Quantum bond vibrations in a C₂₆H₁₆ skeleton with six six-membered rings

In a Su–Schrieffer–Heeger model without Coulomb terms, 26 π electrons in all, each of spin ½, move on 26 carbon atoms, bonded along 1–2–3–4–5–6–7–8–9–10–11–12–13–14–15–16–17–18–1, 4–17, 5–14, 6–11, 7–22–23–24–25–26–21–22, 8–19–20–21. The one-electron matrix h has −t on each of the 31 bonds, and each t is the coordinate of its own untruncated oscillator, with the potential (t − 1)²/κ and the quantum ω. In units of an unstrained bond's hopping, κ = 0.8 and ω = 0.1. Enclose the ground energy E, counted from the free oscillators' zero-point energy.

Bounds are rounded outwards (lower ones down, upper ones up), and both terms of a bond's energy are rounded so as to lower it. The tables' gaps come from the printed numbers.

At t = 1, det(x + h) = (x¹² − 13x¹⁰ + 61x⁸ − 131x⁶ + 134x⁴ − 60x² + 9)(x¹⁴ − 18x¹² + 124x¹⁰ − 422x⁸ + 761x⁶ − 716x⁴ + 317x² − 49). The occupied Hückel levels are −2.580, −2.343, −2.070, −1.819, −1.583, −1.462, −1.353, −1.202, −1.165, −0.861, −0.792, −0.565, −0.546, which before rounding give −36.681. A Lewis structure that doubles 1–18, 2–3, 4–17, 5–14, 6–11, 7–8, 9–10, 12–13, 15–16, 19–20, 21–26, 22–23, 24–25, at t = 1.8, gives E ≤ −13·2.8 = −36.4.

At any geometry the electrons' energy is at least −tr|X|, with X = h − μ, and tr|X| ≤ tr(A + XA⁻¹X)/2 for every matrix A > 0. That is quadratic in the t's, so H lies above a set of softened harmonic oscillators. For μ = 0 and a diagonal A, each atom adds −A/2. A bond gains −ct², with c the mean of 1/A on its two atoms, and its ground energy is −c/(1 − κc) + (ω/2)(√(1 − κc) − 1).
A = 2.4, as in McClelland's bound, gives E ≥ −26·1.2 − 31(0.625 + 0.0092) = −50.8602. Better, take A = 2.2 on the 16 atoms with two bonds and 2.6 on the ten atoms with three bonds:
ten bonds of type 2–2: c = 5/11, 1 − κc = 7/11, energy −0.7143 − 0.0102
twelve bonds of type 2–3: c = 60/143, 1 − κc = 95/143, energy −0.6316 − 0.0093
nine bonds of type 3–3: c = 5/13, 1 − κc = 9/13, energy −0.5556 − 0.0084
So E ≥ −(16·2.2 + 10·2.6)/2 − 10·0.7245 − 12·0.6409 − 9·0.564 = −50.6118.

From above, relaxing the bonds to t = 1 + κp, with p the bond order, moves the levels to −3.72, −3.42, −3.07, −2.71, −2.37, −2.14, −2.04, −1.78, −1.66, −1.31, −1.25, −0.92, −0.89, at an elastic cost of 8.957. From the unrounded levels, that determinant gives E ≤ −45.599, and mixing in states with one phonon and one electron–hole pair gives E ≤ −45.703 (70 ms). The unrounded levels' HOMO–LUMO gap goes from 1.093 to 1.774. The tables give upper minus lower bound relative to the upper bound's gain over Hückel, here 9.022. The choice A = |X|, with μ at the Fermi level, makes the inequality exact at one geometry. At the relaxed one its diagonal is 2.03, 2.03, 1.98, 2.28, 2.22, 2.24, 2.22, 2.29, 1.98, 1.98, 2.29, 1.98, 1.98, 2.29, 1.98, 1.97, 2.30, 1.98, 1.98, 1.97, 2.30, 2.28, 1.98, 2.03, 2.03, 1.98. The first two rows are worked above, and each later bound is a separate certificate with a full matrix A.
A | E ≥ | gap
a number | −50.8602 | 57%
by number of bonds | −50.6118 | 54%
|X| with every t ≈ 1.47 | −46.220 | 5.7%
|X| at the relaxed geometry | −46.016 | 3.5%
optimized (40 ms) | −46.012 | 3.4%

At the relaxed geometry the comparison potential touches the true one and is convex, so for classical nuclei that geometry is the global minimum (to 10⁻⁶ in energy). The optimized A leaves frequencies of 0.64 to 0.83 times ω. Against the determinant it loses 0.413, 0.91% of that in the potential's minimum and 99.09% in zero-point energy, while the phonon admixture gains 0.104. Uncertified:
bonds | Hückel p | relaxed t | mean t in the lower bound
1–2, 24–25 | 0.62 | 1.47 | 1.47
1–18, 2–3, 23–24, 25–26 | 0.71 | 1.58 | 1.58
3–4, 22–23 | 0.58 | 1.46 | 1.45
4–5, 7–22 | 0.48 | 1.37 | 1.37
4–17, 21–22 | 0.53 | 1.45 | 1.45
5–6, 6–7 | 0.51 | 1.40 | 1.39
5–14, 7–8 | 0.57 | 1.49 | 1.48
6–11 | 0.55 | 1.47 | 1.46
8–9, 10–11, 11–12, 13–14 | 0.53 | 1.41 | 1.41
8–19, 14–15 | 0.52 | 1.39 | 1.39
9–10, 12–13 | 0.75 | 1.62 | 1.61
15–16, 19–20 | 0.76 | 1.64 | 1.63
16–17, 20–21 | 0.52 | 1.38 | 1.38
17–18, 21–26 | 0.57 | 1.45 | 1.45

one change | range of relaxed t | E ≥, relaxed A | E ≥, optimized A | E ≤ | gap
ω = 0.03 | as above | −45.725 | −45.724 | −45.632 | 1.0%
ω = 0.3 | as above | −46.849 | −46.816 | −45.882 | 10%
ω = 0.5 | as above | −47.682 | −47.594 | −46.032 | 17%
ω = 1 | as above | −49.764 | −49.450 | −46.330 | 32%
κ = 0.1 | 1.05 to 1.08 | −37.858 | −37.858 | −37.810 | 4.3%
κ = 0.2 | 1.10 to 1.15 | −39.030 | −39.030 | −38.938 | 4.1%
κ = 0.3 | 1.14 to 1.23 | −40.199 | −40.198 | −40.066 | 3.9%
κ = 1.2 | 1.53 to 1.98 | −50.653 | −50.647 | −50.222 | 3.1%
κ = 1.5 | 1.65 to 2.24 | −54.130 | −54.122 | −53.620 | 3.0%